Contact forces on a line: energy bounds for AAAABC with masses 3 : 4 : 2

Particles on a continuous line, at zero total momentum, have H = Σpᵢ²/2mᵢ − Σgᵢⱼ δ(xᵢ − xⱼ), with ħ = 1, masses m_A = 3, m_B = 4 and m_C = 2, and couplings g_AA = −1, g_AB = 3, g_AC = 3 and g_BC = 0. Like particles are bosons. Bound the bottom E of the spectrum of AAAABC, and test its stability.

Bounds given as decimals are rounded outwards (lower ones down, upper ones up), and decimal values of ε down. Percentages come from the printed numbers.

Pairs. If the kinetic energy is shared out as Σaᵢⱼpᵢⱼ², with pᵢⱼ conjugate to xᵢ − xⱼ, each attractive pair contributes at least −g²/4a. With μ the reduced mass, the naive a = 1/(10μ) drops the pairs' overall motion, and Hall and Post's a = (mᵢ + mⱼ)/(2μΣm) does not. Their optimized version also mixes spectators' momenta into each pᵢⱼ (particles are numbered alphabetically). Percentages are gaps to the best upper bound, relative to its size.
The attractive pairs AB and AC get a = (7/120, 1/12) and E ≥ 4 × (−270/7) + 4 × (−27) = −1836/7 (409%), or a = (49/432, 25/216) and E ≥ 4 × (−972/49) + 4 × (−486/25) ≥ −157.11 (205%). With p₁₅ = (p₁ − p₅)/2 − (3/14)(p₂ + p₃ + p₄) − (9/98)p₆ and p₁₆ = (p₁ − p₆)/2 − (2/31)(p₂ + p₃ + p₄) + (1/31)p₅, the shares can be a = (0.19100, 0.21695), rounded down, and E ≥ −88.61 (72%).

Orderings. Cut space into the orderings of the particles, and split each contact's g into shares y and y′ for the two orderings that meet there. In one ordering, give the particles numbers u that step up by y from left to right. Completing the squares |∂ᵢΨ + 2mᵢuᵢΨ|², with Σmu shifted to 0, absorbs those shares and leaves the energy ε = −2[Σmu² − (Σmu)²/Σm], so E ≥ min ε. One choice is y = g/2. Another is Barta's, 2mᵢuᵢ = −∂ᵢ ln ψ for ψ = exp(−Σκᵢⱼ|xᵢ − xⱼ|) with κ = μg, and then ε is ψ's local energy. Mirror images are counted together.
Here κ = −3/2 (AA), 36/7 (AB), 18/5 (AC) and 0 (BC).
ordering | ε for y = g/2 | 2mu from ψ | its ε
AAAABC | −12 | −297/70, −507/70, −717/70, −927/70, 144/7, 72/5 | −163.20
AAAACB | −12 | −297/70, −507/70, −717/70, −927/70, 72/5, 144/7 | −163.20
AAABAC | −281/4 | −297/70, −507/70, −717/70, 72/7, −207/70, 72/5 | −95.76
AAABCA | −129/4 | −297/70, −507/70, −717/70, 72/7, 36/5, 297/70 | −4089/70
AAACAB | −401/4 | −297/70, −507/70, −717/70, 36/5, −423/70, 144/7 | −9915/98
AAACBA | −129/4 | −297/70, −507/70, −717/70, 36/5, 72/7, 297/70 | −4089/70
AABAAC | −551/9 | −297/70, −507/70, 0, 3/70, −207/70, 72/5 | −65.05
AABACA | −641/4 | −297/70, −507/70, 0, 3/70, 36/5, 297/70 | −2715/98
AABCAA | −39 | −297/70, −507/70, 0, 0, 507/70, 297/70 | −23.49
AACAAB | −701/9 | −297/70, −507/70, 0, −213/70, −423/70, 144/7 | −72.28
AACABA | −681/4 | −297/70, −507/70, 0, −213/70, 72/7, 297/70 | −29.52
ABAAAC | −1529/36 | −297/70, −72/7, 213/70, 3/70, −207/70, 72/5 | −71.07
ABAACA | −986/9 | −297/70, −72/7, 213/70, 3/70, 36/5, 297/70 | −2361/70
ACAAAB | −1769/36 | −297/70, −36/5, −3/70, −213/70, −423/70, 144/7 | −76.49
BAAAAC | −14 | −144/7, 423/70, 213/70, 3/70, −207/70, 72/5 | −113.83
Halving is limited by AACABA, where u = (0, −1/2, 1, 5/2, 4, 11/2) and E ≥ −2[705/4 − (81/2)²/18] = −681/4 (230%). Barta's choice is limited by AAAABC, and gives E ≥ −163.20 (216%).

Best shares. Maximizing min ε, with y + y′ ≥ g at each contact, is a convex problem, whose solution is rounded here. The last column compares its multipliers with the orderings' probabilities in the best one-term trial state, each rounded so that they add up to 1.
ordering | y | ε | probability
AAAABC | −0.5, −0.5, −0.5, 3, 0.58 | −56.16 | 0.056 / 0.023
AAAACB | −0.5, −0.5, −0.5, 3.58, −0.58 | −56.16 | 0.039 / 0.016
AAABAC | −0.5, −0.5, 2.03, 0, 2.26 | −56.06 | 0.077 / 0.052
AAABCA | −0.5, −0.5, 2.46, 0.26, 0.74 | −56.27 | 0.080 / 0.087
AAACAB | −0.5, −0.5, 2.16, −0.58, 1.97 | −56.34 | 0.047 / 0.028
AAACBA | −0.5, −0.5, 2.7, −0.26, 1.03 | −56.07 | 0.070 / 0.070
AABAAC | −0.5, 1.17, 0.97, −0.5, 2.73 | −55.84 | 0.083 / 0.076
AABACA | −0.5, 1.44, 0.54, 1.26, 0.27 | −56.12 | 0.088 / 0.127
AABCAA | −0.5, 1.77, 0, 1.74, −0.5 | −55.87 | 0.084 / 0.110
AACAAB | −0.5, 0.96, 0.84, −0.5, 2.27 | −55.73 | 0.051 / 0.041
AACABA | −0.5, 1.26, 0.3, 1.23, 0.73 | −56.25 | 0.077 / 0.103
ABAAAC | 0.4, 1.83, −0.5, −0.5, 2.98 | −56.29 | 0.072 / 0.071
ABAACA | 0.53, 1.56, −0.5, 1.74, 0.02 | −56.18 | 0.080 / 0.119
ACAAAB | −0.09, 2.04, −0.5, −0.5, 2.47 | −56.13 | 0.051 / 0.048
BAAAAC | 2.6, −0.5, −0.5, −0.5, 3.09 | −55.97 | 0.045 / 0.029
So E ≥ −56.34, and with six decimals in y, E ≥ −56.10 (8.8%, 0.1 s).

Upper bounds. The state exp(−Σ c × gap between neighbours) is continuous if each rate c depends only on the two groups that the gap separates, and an ordering then has weight Π1/c, as does its mirror image.
Barta's ψ has c = 297/70 (A|AAABC), 144/7 (B|AAAAC), 72/5 (C|AAAAB), 402/35 (AA|AABC), 1017/70 (AB|AAAC), 801/70 (AC|AAAB), 1224/35 (BC|AAAA), 1521/70 (AAA|ABC) and 402/35 (AAB|AAC), and the weighted mean of its unrounded ε gives E ≤ −45.11. Rates (7.2, 18, 12, 15, 16, 13, 29, 22, 15) give −50.78, and a sum of six such terms gives −51.58 (4.2 s).

Result. The same method bounds the fragments, whose energies are the break-up thresholds. For the whole cluster, −56.10 ≤ E ≤ −51.58. The thresholds obey E(AAABC) ≥ −43.46, E(AABC) + E(AA) ≥ −29.20, E(AAC) + E(AAB) ≥ −24.67 and E(AAAB) + E(AC) ≥ −24.60, and the rest are no lower than the last, so AAAABC is stable by at least 8.1.